Density-matrix bounds for ClO₂⁺ as O1–Cl–O2 bends, (12e, 9o)

The model geometry is C2v, with these bond lengths in Å: each Cl–O 1.43. Angle: O1–Cl–O2 121°. From there the angle O1–Cl–O2 is set to θ = 90°, 105°, 120°, 135°, 150°, 165° and 180°. At each point H is the Coulomb Hamiltonian of 12 electrons in the 9 natural orbitals of a ¹A₁ CASSCF/cc-pVDZ solution, with 10 inner orbitals (6 a₁, 1 b₁, 3 b₂) kept full. This finite model is defined by its integrals in double precision, and its lower bounds say nothing about the continuum.

Orbitals at 120° (C2v labels; main atomic weights):
1 (b₂): σ(Cl–O); O 2p 69%, Cl 3p 29%
2 (a₁): in-plane π(Cl–O); O 2p 60%, Cl 3p 26%
3 (b₁): π(Cl–O); Cl 3p 66%, O 2p 32%
4 (a₁): in-plane π*(Cl–O); O 2p 72%, Cl 3p 20%
5 (b₂): nonbonding; O 2p 91%
6 (a₂): nonbonding π; O 2p 98%
7 (b₁): π*(Cl–O); O 2p 66%, Cl 3p 33%
8 (a₁): σ*(Cl–O); O 2p 42%, Cl 3p 31%
9 (b₂): σ*(Cl–O); Cl 3p 53%, O 2p 31%

E(θ) is H's lowest singlet eigenvalue, in millihartree (mEh) from −608.533 hartree. The correlation energy will mean its depth below the restricted Hartree–Fock solution of H that is reached from Φ, the closed-shell determinant of these orbitals with most weight in that state. How do the lower bounds hold up along this path, and do MP2 or coupled cluster fall below them?

Energy bounds are rounded outwards (lower ones down, upper ones up), and MP2, CCSD and CCSD(T) energies towards E. The bounds' gaps, and the percentages that follow, come from the printed numbers.

⟨H⟩ is linear in the one- and two-electron density matrices (the moments), so its minimum under conditions that every state obeys is a lower bound, here certified in interval arithmetic. The minimizing moments are called the optimum. With annihilators a, occupations n = a†a and their total N, ⟨B†B⟩ ≥ 0 for any linear combination B of monomials aa (D), a†a† (Q) or a†a (G). For aaa (T1) or a†aa (T2), the three-electron terms cancel in ⟨B†B + BB†⟩ ≥ 0. The moments are spin-invariant, and obey the sum rules ⟨X(N − 12)⟩ = ⟨XS_z⟩ = 0 for X = 1 or a†a.

Full CI gives the trial state Ψ (¹A₁), which is numerically exact, so the gaps below are the lower bounds' own slack.
θ | natural occupations | weight of Φ | correlation energy | E ≤
90° | 1.99 1.98 1.98 1.97 1.96 1.77 0.25 0.06 0.04 | 0.83 | 201 | −138.791
105° | 1.99 1.98 1.98 1.96 1.96 1.82 0.21 0.05 0.05 | 0.85 | 200 | −194.473
120° | 1.99 1.98 1.98 1.97 1.95 1.84 0.18 0.06 0.05 | 0.86 | 203 | −210.486
135° | 1.99 1.98 1.98 1.97 1.94 1.85 0.17 0.08 0.04 | 0.86 | 210 | −200.549
150° | 1.99 1.98 1.97 1.97 1.92 1.86 0.17 0.11 0.04 | 0.85 | 222 | −171.22
165° | 1.99 1.97 1.97 1.96 1.89 1.86 0.18 0.14 0.04 | 0.84 | 244 | −130.17
180° | 1.99 1.97 1.97 1.94 1.86 1.86 0.19 0.19 0.04 | 0.81 | 273 | −104.58

Lower bounds, with each gap as a share of the correlation energy:
θ | DQ | DQG | DQG+T1 | DQG+T1+T2
90° | −1197 (526%) | −157.73 (9.4%) | −155.12 (8.1%) | −140.488 (0.84%)
105° | −1331 (568%) | −213.17 (9.3%) | −210.50 (8.0%) | −196.026 (0.78%)
120° | −1414 (593%) | −229.23 (9.2%) | −226.79 (8.0%) | −212.033 (0.76%)
135° | −1465 (602%) | −220.21 (9.4%) | −217.60 (8.1%) | −202.234 (0.80%)
150° | −1503 (600%) | −192.8 (9.7%) | −189.68 (8.3%) | −173.26 (0.92%)
165° | −1553 (583%) | −154.7 (10%) | −150.8 (8.5%) | −132.95 (1.1%)
180° | −1601 (548%) | −131.2 (9.8%) | −126.8 (8.1%) | −108.33 (1.4%)
mean seconds | 0.1 | 0.2 | 0.4 | 3.5

Next is the DQG optimum, uncertified. An eigenvalue is the least value of a condition's mean square over B with coefficients of norm 1 (– if above −10⁻⁵).
θ | DQG gap | largest difference from Ψ's occupations | T1 eigenvalue | T2 eigenvalue | gap closed by T1
90° | 18.939 | 0.050 | −0.0077 | −0.015 | 14%
105° | 18.697 | 0.048 | −0.0074 | −0.013 | 14%
120° | 18.744 | 0.045 | −0.0087 | −0.013 | 13%
135° | 19.661 | 0.042 | −0.0094 | −0.015 | 13%
150° | 21.58 | 0.043 | −0.010 | −0.017 | 14%
165° | 24.53 | 0.048 | −0.011 | −0.019 | 16%
180° | 26.62 | 0.049 | −0.013 | −0.023 | 17%

At 120°, Ψ has the leading weights |222222000⟩ 0.862, |222220200⟩ 0.056, |222211110⟩ 0.020 (digits are occupations of that point's natural orbitals, in order). The DQG optimum violates T1, for example on orbitals 2 [in-plane π(Cl–O)], 4 [in-plane π*(Cl–O)], 7 [π*(Cl–O)] and 9 [σ*(Cl–O)]. Take B₁ = a₉↑a₇↑a₂↑ and B₂ = a₉↑a₇↑a₄↑ (braces are anticommutators).
rounded mean of | Ψ | DQG
{B₁†, B₁} = n₂↑n₇↑n₉↑ + (1−n₂↑)(1−n₇↑)(1−n₉↑) = 1 − n₂↑ − n₇↑ − n₉↑ + n₂↑n₇↑ + n₂↑n₉↑ + n₇↑n₉↑ | 0.0114 | 0.0108
{B₂†, B₂} = n₄↑n₇↑n₉↑ + (1−n₄↑)(1−n₇↑)(1−n₉↑) | 0.0029 | 0.0001
{B₁†, B₂} = [n₇↑n₉↑ − (1−n₇↑)(1−n₉↑)]a†₂↑a₄↑ = −(1 − n₇↑ − n₉↑)a†₂↑a₄↑ | −0.0022 | −0.0041
In the last column the cross term's size exceeds the Cauchy–Schwarz limit √(0.0108×0.0001) = 0.0010. For B = B₁ + 2B₂, ⟨B†B + BB†⟩ = 0.0108 + 4×0.0001 − 4×0.0041 = −0.0052, against 0.0142 in Ψ. Alone, this 2×2 block gives E ≥ −229.20, closing 0.2% of the gap.

That optimum also violates T2, for example on orbitals 5 [nonbonding], 7 [π*(Cl–O)] and 8 [σ*(Cl–O)]. For B = a†₇↓a₈↑a₅↑, {B†, B} = n₅↑(1−n₇↓)n₈↑ + (1−n₅↑)n₇↓(1−n₈↑) = n₇↓ − n₅↑n₇↓ + n₅↑n₈↑ − n₇↓n₈↑ has the mean 0.007 in Ψ, but −0.002 in that optimum. Alone, this inequality gives E ≥ −229.20, closing 0.2% of the gap.

At 180°, where the DQG gap is largest in mEh, Ψ has the leading weights |222222000⟩ 0.811, |222211110⟩ 0.040, |222220200⟩ 0.033. The DQG optimum violates T1, for example on orbitals 1 [σ(Cl–O)] and 4, 9 [σ*(Cl–O)]. For B = a₉↑a₄↑a₁↑, {B†, B} = n₁↑n₄↑n₉↑ + (1−n₁↑)(1−n₄↑)(1−n₉↑) = 1 − n₁↑ − n₄↑ − n₉↑ + n₁↑n₄↑ + n₁↑n₉↑ + n₄↑n₉↑ has the mean 0.001 in Ψ, but −0.006 in that optimum. Alone, this inequality gives E ≥ −130.4, closing 3.0% of the gap.

That optimum also violates T2, for example on orbitals 4 [σ*(Cl–O)], 8 [π*(Cl–O)] and 9 [σ*(Cl–O)]. Take B₁ = a†₄↓a₉↑a₈↑ and B₂ = a†₈↓a₉↑a₄↑.
rounded mean of | Ψ | DQG
{B₁†, B₁} = (1−n₄↓)n₈↑n₉↑ + n₄↓(1−n₈↑)(1−n₉↑) = n₄↓ − n₄↓n₈↑ − n₄↓n₉↑ + n₈↑n₉↑ | 0.879 | 0.860
{B₂†, B₂} = n₄↑(1−n₈↓)n₉↑ + (1−n₄↑)n₈↓(1−n₉↑) | 0.011 | 0.005
{B₁†, B₂} = −[n₉↑ + (1−n₉↑)]a†₈↑a†₈↓a₄↓a₄↑ = −a†₈↑a†₈↓a₄↓a₄↑ | 0.074 | 0.096
In the last column the cross term's size exceeds the Cauchy–Schwarz limit √(0.860×0.005) = 0.066. For B = B₁ − 7B₂, ⟨B†B + BB†⟩ = 0.860 + 49×0.005 − 14×0.096 = −0.239, against 0.382 in Ψ. Alone, this 2×2 block gives E ≥ −130.9, closing 1.1% of the gap.

MP2, CCSD (iterated from the CISD amplitudes) and CCSD(T) are floating-point values for the same H, on the restricted Hartree–Fock solution that Φ relaxes to. A value below a lower bound is marked with the first rung that shows it. A ? means that the printed bounds do not decide. Unmarked values lie above E.
θ | HOMO–LUMO gap (hartree) | MP2 | CCSD | CCSD(T)
90° | 0.46 | −120.6 | −123.0 | −137.79
105° | 0.48 | −187.3 | −178.9 | −194.03
120° | 0.50 | −210.14 | −194.0 | −210.433
135° | 0.52 | −204.8 < DQG+T1+T2 | −182.4 | −200.737 ?
150° | 0.52 | −179.9 < DQG+T1+T2 | −150.5 | −171.58 ?
165° | 0.52 | −149.3 < DQG+T1+T2 | −105.3 | −131.05 ?
180° | 0.49 | −159.3 < DQG | −75.2 | −107.0 ?
MP2 is below this H's exact energy at 135°, 150°, 165° and 180°, at 180° by at least −108.33 − (−159.3) = 50.97 mEh (19% of the correlation energy).

One point's lower bound and another's upper bound enclose E(180°) − E(120°), which the trial energies put at 105.906.
conditions | at least | at most | width over that
DQG | −131.2 − (−210.486) = 79.286 | −104.58 − (−229.23) = 124.65 | 43%
DQG+T1 | −126.8 − (−210.486) = 83.686 | −104.58 − (−226.79) = 122.21 | 36%
DQG+T1+T2 | −108.33 − (−210.486) = 102.156 | −104.58 − (−212.033) = 107.453 | 5.0%
DQG+T1+T2 proves that 120° is the lowest of these points in this orbital space, whereas DQG+T1 cannot rule out 105° or 135°.